Which solvable potential comes closest to the arctan-regularized Coulomb potential?

In the continuum in three dimensions, H = −½∇² + V(r) in atomic units, with V(r) = −arctan(0.05r)/r. With n radial nodes, bound the levels (n = 2, ℓ = 1), (n = 0, ℓ = 4), (n = 3, ℓ = 0) and (n = 2, ℓ = 3) by pointwise comparison with solvable potentials. Errors, in brackets, are relative to the binding energy.

Bounds are rounded outwards (lower ones down, upper ones up). Errors and the gap come from the printed numbers.

Let U be V plus the centrifugal term. If U − W ≥ c everywhere, min–max puts each level above c plus W's level, and U − W ≤ c puts it below. Each c is proved in interval arithmetic, for rounded parameters. Only some of the forms tried are listed. On each side the last is the best, leaving aside any that barely improves on a simpler one. Errors are measured from the middle of the node count's interval.

For n = 2, ℓ = 1, U = −arctan(0.05r)/r + 1/r², and a validated node count gives −0.018766 < E < −0.018765.
- The Coulomb form, W = ½[s(s − 1)/r² − b/r], has the level ½[−b²/(2n + 2s)²]. With s = 2 and b = 1.06: W = 1/r² − 0.53/r and U − W ≥ −0.0151, tightest at r ≈ 30. Adding ½[−(1.06/8)²] ≈ −0.00878 gives E ≥ −0.0239 (27%).
- The Pöschl–Teller form, W = ½[α²s(s − 1)/sinh²(αr) − α²b(b + 1) sech²(αr)], has the level ½[−α²(b − s − 2n)²] if b > s + 2n. With α = 0.026, s = 1.89 and b = 9.08: W = 0.0005685498/sinh²(0.026r) − 0.0309359232 sech²(0.026r) and U − W ≥ −0.015695, tightest at r ≈ 11 and 55. Adding ½[−(0.026·3.19)²] ≈ −0.003440 gives E ≥ −0.01914 (2.0%).
- From below, the search found no gain from moving s away from 2 in the Coulomb form.
- Kratzer, with s = 6 and b = 2.9: W = 15/r² − 1.45/r and U − W ≤ 0.00002, tightest at r ≈ 30 and ∞. Adding ½[−(2.9/16)²] ≈ −0.01643 gives E ≤ −0.0164 (13%).
- Pöschl–Teller, with α = 0.014, s = 2 and b = 19: W = 0.000196/sinh²(0.014r) − 0.03724 sech²(0.014r) and U − W ≤ 0.00011, tightest at r ≈ 44 and ∞. Adding ½[−(0.014·13)²] ≈ −0.01656 gives E ≤ −0.0164 (13%).
- The trigonometric Rosen–Morse form, W = ½[s(s − 1)α²/sin²(αr) − bα cot(αr)], has the level ½[−b²/(2n + 2s)² + α²(n + s)²] inside a wall at π/α. With α = 0.021, s = 3.42 and b = 1.2: W = 0.0018249462/sin²(0.021r) − 0.0126 cot(0.021r) and U − W ≤ −0.018492, tightest at r ≈ 12 and 58. Adding ½[0.11382² − (1.2/10.84)²] ≈ 0.000350 gives E ≤ −0.01814 (3.3%).
The gap is 5.3%. This is how far the two best curves lie from U:
r | 8.2 | 25 | 53 | 65 | 79
probability inside r | 2% | 14% | 51% | 84% | 98%
Pöschl–Teller, below | 0.00037 | 0.00111 | 0.00001 | 0.00022 | 0.00104
trigonometric Rosen–Morse, above | 0.00380 | 0.00126 | 0.00004 | 0.00012 | 0.00105

For n = 0, ℓ = 4, U = −arctan(0.05r)/r + 10/r², and a validated node count gives −0.0192283 < E < −0.0192282.
- Coulomb, with s = 5 and b = 1.34: W = 10/r² − 0.67/r and U − W ≥ −0.010957, tightest at r ≈ 38. Adding ½[−(1.34/10)²] ≈ −0.008978 gives E ≥ −0.01994 (3.7%).
- Pöschl–Teller, with α = 0.023, s = 4.52 and b = 8.95: W = 0.0042083008/sinh²(0.023r) − 0.02355438625 sech²(0.023r) and U − W ≥ −0.0140889, tightest at r ≈ 49. Adding ½[−(0.023·4.43)²] ≈ −0.0051908 gives E ≥ −0.019280 (0.27%).
- The oscillator form, W = ½[s(s − 1)/r² + b²r²], has the level ½[b(4n + 2s + 1)]. With s = 5 and b = 0.00322: W = 10/r² + 0.0000051842r² and U − W ≤ −0.035956, tightest at r ≈ 41. Adding ½[0.00322·11] ≈ 0.017710 gives E ≤ −0.01824 (5.1%).
- Kratzer, with s = 7.66 and b = 2.99: W = 25.5078/r² − 1.495/r and U − W ≤ 0.000017, tightest at r ≈ 37 and ∞. Adding ½[−(2.99/15.32)²] ≈ −0.019046 gives E ≤ −0.01902 (1.1%).
- Trigonometric Rosen–Morse, with α = 0.012, s = 6.61 and b = 2.09: W = 0.0026699112/sin²(0.012r) − 0.01254 cot(0.012r) and U − W ≤ −0.009846, tightest at r ≈ 28. Adding ½[0.07932² − (2.09/13.22)²] ≈ −0.00935099 gives E ≤ −0.019196 (0.17%).

For n = 3, ℓ = 0, U = −arctan(0.05r)/r, and a validated node count gives −0.016861 < E < −0.016860.
- Coulomb, with s = 1 and b = 1.06: W = −0.53/r and U − W ≥ −0.0151, tightest at r ≈ 30. Adding ½[−(1.06/8)²] ≈ −0.00878 gives E ≥ −0.0239 (42%).
- Pöschl–Teller, with α = 0.025, s = 0.95 and b = 9.94: W = −0.00001484375/sinh²(0.025r) − 0.033982375 sech²(0.025r) and U − W ≥ −0.014696, tightest at r ≈ 6.1 and 63. Adding ½[−(0.025·2.99)²] ≈ −0.002794 gives E ≥ −0.01749 (3.7%).
- Kratzer, with s = 5.91 and b = 2.93: W = 14.50905/r² − 1.465/r and U − W ≤ 0, tightest at r ≈ 33 and ∞. Adding ½[−(2.93/17.82)²] ≈ −0.01352 gives E ≤ −0.0135 (20%).
- Pöschl–Teller, with α = 0.013, s = 1 and b = 20: W = −0.03549 sech²(0.013r) and U − W ≤ 0.00011, tightest at r ≈ 48 and ∞. Adding ½[−(0.013·13)²] ≈ −0.01428 gives E ≤ −0.0141 (16%).
- Trigonometric Rosen–Morse, with α = 0.019, s = 2.86 and b = 1.14: W = 0.0009601878/sin²(0.019r) − 0.01083 cot(0.019r) and U − W ≤ −0.01682, tightest at r ≈ 11 and 70. Adding ½[0.11134² − (1.14/11.72)²] ≈ 0.00147 gives E ≤ −0.0153 (9.3%).

For n = 2, ℓ = 3, U = −arctan(0.05r)/r + 6/r², and a validated node count gives −0.014217 < E < −0.014216.
- Coulomb, with s = 4 and b = 1.57: W = 6/r² − 0.785/r and U − W ≥ −0.00817, tightest at r ≈ 45. Adding ½[−(1.57/12)²] ≈ −0.00856 gives E ≥ −0.0168 (18%).
- Pöschl–Teller, with α = 0.019, s = 3.38 and b = 11.5: W = 0.0014520142/sinh²(0.019r) − 0.025946875 sech²(0.019r) and U − W ≥ −0.011424, tightest at r ≈ 22 and 78. Adding ½[−(0.019·4.12)²] ≈ −0.003064 gives E ≥ −0.01449 (1.9%).
- Pöschl–Teller, with α = 0.011, s = 4 and b = 22.2: W = 0.000726/sinh²(0.011r) − 0.03115992 sech²(0.011r) and U − W ≤ 0.00015, tightest at r ≈ 60 and ∞. Adding ½[−(0.011·14.2)²] ≈ −0.01220 gives E ≤ −0.0120 (16%).
- Kratzer, with s = 7.17 and b = 3.02: W = 22.11945/r² − 1.51/r and U − W ≤ 0, tightest at r ≈ 41 and ∞. Adding ½[−(3.02/18.34)²] ≈ −0.013558 gives E ≤ −0.01355 (4.7%).
- Trigonometric Rosen–Morse, with α = 0.0098, s = 5.83 and b = 2.1: W = 0.001352190378/sin²(0.0098r) − 0.01029 cot(0.0098r) and U − W ≤ −0.008024, tightest at r ≈ 22 and 77. Adding ½[0.076734² − (2.1/15.66)²] ≈ −0.006047 gives E ≤ −0.01407 (1.0%).

By these comparisons, the step from (n = 0, ℓ = 4) up to (n = 2, ℓ = 1) is between 0.00005 and 0.0012, which proves their order.